Stretching zero-point energy of trifluoro(vinyl)silane

Consider the 8 bonds of trifluoro(vinyl)silane (SMILES C=C[Si](F)(F)F), leaving out all other motion: 1 is Si–F (1.608 Å, a = 1.78 Å⁻¹); 2 is C–Si (1.835 Å, a = 1.53 Å⁻¹); 3 is C–C (1.341 Å, a = 1.83 Å⁻¹); 4 is Si–F (1.608 Å, a = 1.77 Å⁻¹); 5 is Si–F (1.609 Å, a = 1.78 Å⁻¹); 6 is C–H (1.097 Å, a = 1.93 Å⁻¹); 7 is C–H (1.096 Å, a = 1.92 Å⁻¹); 8 is C–H (1.095 Å, a = 1.91 Å⁻¹). With Δrᵢ a bond's extension and aᵢ its Morse parameter, let xᵢ = aᵢΔrᵢ ∈ ℝ, pᵢ = −i∂/∂xᵢ and yᵢ = 1 − exp(−xᵢ). Wilson's kinetic matrix and B3LYP/def2-SVP force constants, rounded and without couplings under 0.4%, give symmetric matrices g and f. In cm⁻¹, H = p·gp + y·fy, with

p·gp = 4.72(p₁² + p₅²) + 4.7p₂² + 9.41p₃² + 4.67p₄² + 67.5p₆² + 66.8p₇² + 66.1p₈² − 1.3p₁p₂ − p₁p₄ − 1.1(p₁p₅ + p₂p₅) − 4.2p₂p₃ − 1.2(p₂p₄ + p₄p₅) − 4p₂p₆ − 4.8p₃p₆ − 5.2(p₃p₇ + p₃p₈) − 4.6p₇p₈,
y·fy = 46500y₁² + 37500y₂² + 73000y₃² + 47100y₄² + 46200y₅² + 36900y₆² + 37900y₇² + 38400y₈² + 1700(y₁y₂ + y₂y₄) + 2300y₁y₄ + 2000(y₁y₅ + y₂y₅ + y₄y₅) + 3300y₂y₃ + 500y₂y₆ + 1100y₃y₆ + 1200y₃y₇ + 1300y₃y₈.

Bound its lowest eigenvalue E. All claims are about this model, not about experiment.

Bounds, including any figure marked "at least", are rounded outwards (lower ones down, upper ones up); within lower bounds, ε and d·η/2 are rounded up, and the bonds' energies down. The percentages below come from the printed numbers.

Uncoupled, each bond would be a Morse oscillator with energy √(gᵢᵢfᵢᵢ) − gᵢᵢ/4, in all 467.307 + 418.646 + 826.460 + 467.828 + 465.793 + 1561.336 + 1574.438 + 1576.660 = 7358.468. Since |2gᵢⱼpᵢpⱼ| ≤ ε(gᵢᵢpᵢ² + gⱼⱼpⱼ²) for ε = |gᵢⱼ|/√(gᵢᵢgⱼⱼ), and likewise for f, paying for the cross terms leaves the shares (0.637, 0.186, 0.379, 0.636, 0.638, 0.791, 0.861, 0.86) of the gᵢᵢ and (0.932, 0.894, 0.932, 0.932, 0.931, 0.982, 0.988, 0.987) of the fᵢᵢ. So E ≥ 360.22 + 170.97 + 491.69 + 360.33 + 359.14 + 1377.59 + 1453.15 + 1453.61 = 6026.7, and with one quantum in bond 2 the next level is at least 6367.34.

Completing a square with any vector field F(x) gives p·gp ≥ div F − F·g⁻¹F. Take F = N(y − η) for a matrix N with diagonal d, so that div F = Σdᵢ(1 − yᵢ), and put η = f⁻¹d/2. What remains is a quadratic form, and

E ≥ tr N − d·η/2 whenever f − Nᵀg⁻¹N ⪰ 0.

For N = diag(373.6, 198.9, 536.1, 374.4, 373.6, 1442.8, 1490.8, 1492.8) that matrix has the pivots 15000, 26700, 35800, 13500, 10500, 3000, 2870, 0.306, and E ≥ 6283 − 46.34. The choice N = √(gf) makes the matrix vanish. Its trace is half the sum of the harmonic frequencies 697.5, 896.3, 973.3, 984.4, 1645.2, 3135.6, 3161.4, 3239.0, which before their rounding is at least 7366.34. It has d = (464.52, 400.56, 815.51, 465.01, 463.00, 1576.52, 1589.59, 1591.61) and η = (0.00469, 0.00464, 0.00497, 0.00464, 0.00471, 0.0213, 0.0209, 0.0206), whose unrounded values give d·η/2 ≤ 56.00.

From above, take the product of exp(−bᵢ(1 − mᵢ)xᵢ + bᵢyᵢ), with b = (99.26, 89.32, 88.08, 100.4, 98.94, 23.38, 23.82, 24.1) and means ⟨y⟩ = m = (0.00473, 0.00489, 0.00505, 0.00467, 0.00474, 0.0213, 0.0209, 0.0207). Its energy is 3651.32 (kinetic) + 3651.60 (variances) + 56.39 (m·fm). Ritz's method multiplies it by polynomials in y. Each distance below is to the best opposite bound, 7310.34 or 7310.47, relative to the anharmonic correction 56.00.

method | bound | distance | time
N diagonal | ≥ 6236.66 | 1920% | 50 ms
N on bonds that meet (32 entries) | ≥ 7299.1 | 20% | 70 ms
N full (64 entries) | ≥ 7310.34 | 0.23% | 40 ms
degree 0 (1 function) | ≤ 7359.4 | 88% | 50 ms
degree 2 (45 functions) | ≤ 7312.8 | 4.4% | 60 ms
degree 4 (495 functions) | ≤ 7310.57 | 0.41% | 90 ms
degree 6 (3003 functions) | ≤ 7310.47 | 0.23% | 200 ms

Temple's inequality cannot start, since 6367.34 is 943 below the trial energy. So 7310.34 ≤ E ≤ 7310.47 for trifluoro(vinyl)silane, and the uncoupled value is too high by at least 47.

Forcing some entries of N to zero, and maximizing its trace again, shows what the 5 kinds of pair with the largest |NᵢⱼNⱼᵢ| are worth; the loss is the fall in the lower bound. Couplings are relative to the geometric mean of the diagonal, and the correlation of the y's is the Ritz state's.

pairs | bonds | in g | in f | correlation | loss
(2,3) | C–Si, C–C | −0.316 | 0.032 | −0.174 | 170
(3,7) | C–C, C–H | −0.104 | 0.011 | −0.056 | 94
(3,8) | C–C, C–H | −0.104 | 0.012 | −0.056 | 94
(3,6) | C–C, C–H | −0.095 | 0.011 | −0.051 | 90
(2,6) | C–Si, C–H | −0.112 | 0.007 | −0.052 | 80

For other masses, recalculate the full N, and the Ritz value at degree 6 with b and m adapted to the new g. A deuteron on bond 6 makes g₆₆ = 36.37 and 6893.80 ≤ E ≤ 6893.95. A deuteron on bond 7 makes g₇₇ = 35.99 and 6892.15 ≤ E ≤ 6892.30. A deuteron on bond 8 makes g₈₈ = 35.61 and 6891.45 ≤ E ≤ 6891.59. In this model deuterium therefore prefers bond 8 (C–H), by at least 0.56 cm⁻¹.

Gaps and ratios use the printed bounds unless stated. Intermediate decimals and uncertified values are each rounded from full precision. The final lower bound is that of the full N, kept to eight decimals.